First hole band in a continuum model of twisted bilayer MoTe₂ at 1.5°, with a 20 meV bias

Take a moiré period of 13.4 nm and a mass of 0.6 mₑ, rounded so that a wave p = (h, j), in reciprocal vectors 60° apart, costs 19|p|² = 19(h² + hj + j²) meV. Summing over g = (1, 0), (−1, 1), (0, −1), and with illustrative couplings, one valley's holes see −10 Σ cos(g·r + 128°) + 10 in layer 1 and −10 Σ cos(g·r − 128°) − 10 in layer 2. Tunnelling out of layer 2 multiplies by −24 Σ exp(iq·r), over q = (−1/3, −1/3), (2/3, −1/3), (−1/3, 2/3). Bloch vector k has p = k + G + K in layer 1 and k + G − K in layer 2, with K = (1/3, 1/3). G is any reciprocal vector. With bands E₁(k) ≤ E₂(k) ≤ …, bound the first one's width W and the gap Δ = min E₂ − max E₁, and test whether the band is topological.

Bounds not marked as approximate are rounded outwards (lower ones down, upper ones up), scaled squared distances up and margins down. Percentages and bounds on W and Δ come from the printed numbers.

The potential is at least −39.8 and the tunnelling at most 72 in norm, so H ≥ 19|p|² − 111.8. Using that on the waves beyond a cutoff, in the Schur complement, gives a lower matrix to set against Ritz's. At Γ and ±K, combine each wave with its turns by 120°, which takes (1, 0) to (−1, 1), and by 240°, weighted by 1, ωᵐ and ω²ᵐ, with ω = exp(2πi/3). H conserves this rotation index m, and the waves with |p|² ≤ 1/3 give these small matrices:

k | m | layer: diagonal entry | size of coupling | lowest level ≤ | with more waves
Γ | 0 | 1: 19/3 + 10 − 10 cos 128° ≈ 22.49; 2: 19/3 − 10 − 10 cos 128° ≈ 2.49 | 48 | −36.54 | [−41.63, −41.62]
Γ | 1 | 1: 19/3 + 10 − 10 cos 248° ≈ 20.08; 2: 19/3 − 10 − 10 cos 248° ≈ 0.08 | 24 | −15.92 | [−30.94, −30.93]
Γ | 2 | 1: 19/3 + 10 − 10 cos 8° ≈ 6.431; 2: 19/3 − 10 − 10 cos 8° ≈ −13.569 | 24 | −29.56 | [−33.97, −33.96]
K | 0 | 1: 19/3 + 10 − 10 cos 128° ≈ 22.49; 2: −10 | 24√3 | −38.38 | [−43.18, −43.17]
K | 1 | 1: 19/3 + 10 − 10 cos 8° ≈ 6.431 | – | 6.44 | [−27.87, −27.86]
K | 2 | 1: 19/3 + 10 − 10 cos 248° ≈ 20.08 | – | 20.08 | [−28.04, −28.03]
−K | 0 | 1: 10; 2: 19/3 − 10 − 10 cos 128° ≈ 2.49 | 24√3 | −35.49 | [−42.41, −42.40]
−K | 1 | 2: 19/3 − 10 − 10 cos 8° ≈ −13.569 | – | −13.56 | [−32.48, −32.47]
−K | 2 | 2: 19/3 − 10 − 10 cos 248° ≈ 0.08 | – | 0.08 | [−29.11, −29.10]

In the whole zone |k| ≤ 1/√3, and one lower matrix serves for all levels below −27 if the omitted waves lie higher:

waves | omitted waves at least | upper − lower for E₁ and E₂ at the corners
24 | 19(√(13/3) − 1/√3)² − 111.8 ≈ −69 | no bound
42 | 19(√(19/3) − 1/√3)² − 111.8 ≈ −40 | no bound
72 | 19(√(31/3) − 1/√3)² − 111.8 ≈ 20 | up to about 0.00043

The rotations and a mirror with complex conjugation leave 1/6 of the zone, a triangle with corners Γ = (0, 0), K′ = (2/3, −1/3) and K = (1/3, 1/3) (K′ is equivalent to −K). Cut it into cells, and let μ ≤ E₁ be the lower matrix's least eigenvalue. For any point c, μ − 19|k − c|² is concave in k, so its least value at the corners bounds the whole cell. With rounded entries, four triangles give E₁ ≥ −43.98:

corners | μ there | c | 19 × squared distance to c | least difference
Γ, (1/3, −1/6), (1/6, 1/6) | −41.63, −42.20, −42.51 | (0.23, 0.03) | 1.16, 0.56, 0.27 | −42.79
(1/6, 1/6), (1/3, −1/6), K | −42.51, −42.20, −43.18 | (0.33, 0.13) | 0.42, 1.66, 0.80 | −43.98
(1/3, −1/6), (1/2, 0), K | −42.20, −42.71, −43.18 | (0.33, 0.13) | 1.66, 0.46, 0.80 | −43.98
(1/3, −1/6), K′, (1/2, 0) | −42.20, −42.41, −42.71 | (0.52, −0.14) | 0.78, 0.59, 0.33 | −43.04

From above, freeze each cell's lowest state at its centre. Its energy is convex in k, so the corners prove E₁ ≤ −40.88:

corners | frozen state's energy there
Γ, (1/3, −1/6), (1/6, 1/6) | −40.88, −41.57, −41.80
(1/6, 1/6), (1/3, −1/6), (1/3, 1/12) | −42.18, −41.38, −42.57
(1/6, 1/6), (1/3, 1/12), K | −42.30, −42.58, −42.84
(1/3, −1/6), K′, K | −41.45, −40.98, −40.97

E₂ is bounded from below like E₁, after adding to the lower matrix a large multiple of the projector on the centre's lowest state, which has rank one. Conversely, E₁ ≤ −43.17686 at K, E₁ ≥ −41.62847 at Γ and E₂ ≤ −33.96757 at Γ, so Δ ≤ 7.66090 and W ≥ 1.54839. The slack is the distance to that, as a share of it. Now bisect the worst cell repeatedly, each half keeping its parent's bound if that is better. Here the corner values and distances aren't rounded.

triangles, at most | min E₁ ≥ | max E₁ ≤ | min E₂ ≥ | W ≤ | slack | time
4 | −43.93 | −40.88 | −34.46 | 3.05 | 97% | 0.2 s
16 | −43.184 | −41.586 | −33.969 | 1.598 | 3.2% | 0.8 s
64 | −43.17690 | −41.62846 | −33.96872 | 1.54844 | 0.0032% | 2.0 s

So 1.54839 ≤ W ≤ 1.54844 and 7.65974 ≤ Δ ≤ 7.66090 meV. The band is isolated, with Δ/W ≥ 4.9, and has m = 0, 0 and 0 at Γ, K and −K. Up to sign, their sum is the Chern number modulo 3, so that is a multiple of 3, perhaps zero.

As the tunnelling varies from its 24 meV, these are the lowest state's m and the least margin by which it lies below the next:

tunnelling | Γ | K | −K
2 | 2, by 15 | 0, by 20 | 1, by 15
5 | 2, by 13 | 0, by 18 | 1, by 12
12 | 2, by 6.7 | 0, by 15 | 1, by 4.1
30 | 0, by 12 | 0, by 17 | 0, by 14

So bands 1 and 2 touch at Γ and −K between 12 and 30.